Masses 1, 2 and 5 with charges 1, 2 and 2 in a 2D trap, at coupling 0.2

In the 2D continuum (ħ = 1), with no exchange symmetry imposed,
H = p₁²/2 + p₂²/4 + p₃²/10 + r₁²/2 + r₂² + r₃² + 0.4/r₁₂ + 0.4/r₁₃ + 0.8/r₂₃.
Bound the lowest energy E.

Final and intermediate bounds are rounded outwards (lower ones down, upper ones up), with their coefficients rounded in the safe direction. Gaps come from the printed bounds.

1. No repulsion. Dropping the positive repulsion leaves independent oscillators, so E ≥ (1 + 1 + √10/5) ≥ 2.632.

2. Tangents. By convexity in r², g/r ≥ 3g/(2d) − gr²/(2d³):
d = 1.4: 0.4/r₁₂ ≥ 0.4285 − 0.146r₁₂²/2
d = 1.3: 0.4/r₁₃ ≥ 0.4615 − 0.183r₁₃²/2
d = 1.1: 0.8/r₂₃ ≥ 1.0909 − 0.602r₂₃²/2
The potential is then at least 1.9809 + Σ Kᵢⱼrᵢ·rⱼ/2, with K = [0.671, 0.146, 0.183; 0.146, 1.252, 0.602; 0.183, 0.602, 1.215].

3. A sum of squares. For symmetric B and the mass matrix M, Σ ‖(∇ⱼ + (Br)ⱼ)ψ‖²/(2mⱼ) ≥ 0 says that the kinetic energy plus r·BM⁻¹Br/2 is at least Σ Bᵢᵢ/mᵢ. B = [0.8, 0.08, 0.13; 0.08, 1.54, 0.48; 0.13, 0.48, 2.31] leaves
K − BM⁻¹B = [0.02442, 0.00792, −0.00026; 0.00792, 0.01372, 0.00024; −0.00026, 0.00024, 0.01568],
which is diagonally dominant, hence nonnegative. Dropping it, E ≥ 1.9809 + (0.8 + 1.54/2 + 2.31/5) ≥ 4.012.

4. A Gaussian trial state. In exp(−r·Cr/20), ⟨pᵢ²⟩ = Cᵢᵢ/10, and each Cartesian component has the covariance 5C⁻¹. A component of rᵢⱼ has the variance σ² = 5(C⁻¹ᵢᵢ + C⁻¹ⱼⱼ − 2C⁻¹ᵢⱼ), and ⟨1/rᵢⱼ⟩ = √(π/2)/σ. Take C = [7, 1, 2; 1, 15, 6; 2, 6, 21], whose leading minors are 7, 104, 1896, with C⁻¹ = [279, −9, −24; −9, 143, −40; −24, −40, 104]/1896.
Kinetic energy: 0.05(7 + 15/2 + 21/5) = 0.935
Trap: 5(279 + 2·143 + 2·104)/1896 ≤ 2.0386
Repulsion: √(189.6π)·(0.4/√440 + 0.4/√431 + 0.8/√327) ≤ 2.0154
So E ≤ 0.935 + 2.0386 + 2.0154 = 4.989.

Result: 4.012 ≤ E ≤ 4.989. The gap is 41.5% of the trial energy's rise above step 1, 2.357.

Second case. With no exchange symmetry imposed,
H = p₁²/2 + p₂²/4 + p₃²/10 + r₁²/2 + r₂² + r₃² + 1/r₁₂ + 1/r₁₃ + 2/r₂₃.

1. No repulsion. As in the last case.

2. Tangents. By convexity in r², g/r ≥ 3g/(2d) − gr²/(2d³):
d = 1.6: 1/r₁₂ ≥ 0.9375 − 0.245r₁₂²/2
d = 1.5: 1/r₁₃ ≥ 1 − 0.297r₁₃²/2
d = 1.4: 2/r₂₃ ≥ 2.1428 − 0.729r₂₃²/2
The potential is then at least 4.0803 + Σ Kᵢⱼrᵢ·rⱼ/2, with K = [0.458, 0.245, 0.297; 0.245, 1.026, 0.729; 0.297, 0.729, 0.974].

3. A sum of squares. B = [0.65, 0.16, 0.24; 0.16, 1.35, 0.66; 0.24, 0.66, 1.86] leaves
K − BM⁻¹B = [0.01118, 0.00132, −0.00108; 0.00132, 0.00203, −0.00042; −0.00108, −0.00042, 0.00668],
which is diagonally dominant, hence nonnegative. Dropping it, E ≥ 4.0803 + (0.65 + 1.35/2 + 1.86/5) ≥ 5.777.

4. A Gaussian trial state. Take C = [6, 2, 3; 2, 13, 7; 3, 7, 17], whose leading minors are 6, 74, 931, with C⁻¹ = [172, −13, −25; −13, 93, −36; −25, −36, 74]/931.
Kinetic energy: 0.05(6 + 13/2 + 17/5) = 0.795
Trap: 5(172 + 2·93 + 2·74)/931 ≤ 2.7176
Repulsion: √(93.1π)·(1/√291 + 1/√296 + 2/√239) ≤ 4.2091
So E ≤ 0.795 + 2.7176 + 4.2091 ≤ 7.722.

Result: 5.777 ≤ E ≤ 7.722. The gap is 38.2% of the trial energy's rise above step 1, 5.09.

Third case. With no exchange symmetry imposed,
H = p₁²/2 + p₂²/4 + p₃²/10 + r₁²/2 + r₂² + r₃² + 2/r₁₂ + 2/r₁₃ + 4/r₂₃.

1. No repulsion. As in the last case.

2. Tangents. By convexity in r², g/r ≥ 3g/(2d) − gr²/(2d³):
d = 1.9: 2/r₁₂ ≥ 1.5789 − 0.292r₁₂²/2
d = 1.8: 2/r₁₃ ≥ 1.6666 − 0.343r₁₃²/2
d = 1.7: 4/r₂₃ ≥ 3.5294 − 0.815r₂₃²/2
The potential is then at least 6.7749 + Σ Kᵢⱼrᵢ·rⱼ/2, with K = [0.365, 0.292, 0.343; 0.292, 0.893, 0.815; 0.343, 0.815, 0.842].

3. A sum of squares. B = [0.56, 0.21, 0.3; 0.21, 1.17, 0.88; 0.3, 0.88, 1.33] leaves
K − BM⁻¹B = [0.01135, −0.00125, 0.0028; −0.00125, 0.00957, 0.00312; 0.0028, 0.00312, 0.01102],
which is diagonally dominant, hence nonnegative. Dropping it, E ≥ 6.7749 + (0.56 + 1.17/2 + 1.33/5) ≥ 8.185.

4. A Gaussian trial state. Take C = [5, 3, 3; 3, 11, 8; 3, 8, 14], whose leading minors are 5, 46, 369, with C⁻¹ = [90, −18, −9; −18, 61, −31; −9, −31, 46]/369.
Kinetic energy: 0.05(5 + 11/2 + 14/5) = 0.665
Trap: 5(90 + 2·61 + 2·46)/369 ≤ 4.1193
Repulsion: √(36.9π)·(2/√187 + 2/√154 + 4/√169) ≤ 6.6229
So E ≤ 0.665 + 4.1193 + 6.6229 ≤ 11.408.

Result: 8.185 ≤ E ≤ 11.408. The gap is 36.7% of the trial energy's rise above step 1, 8.776.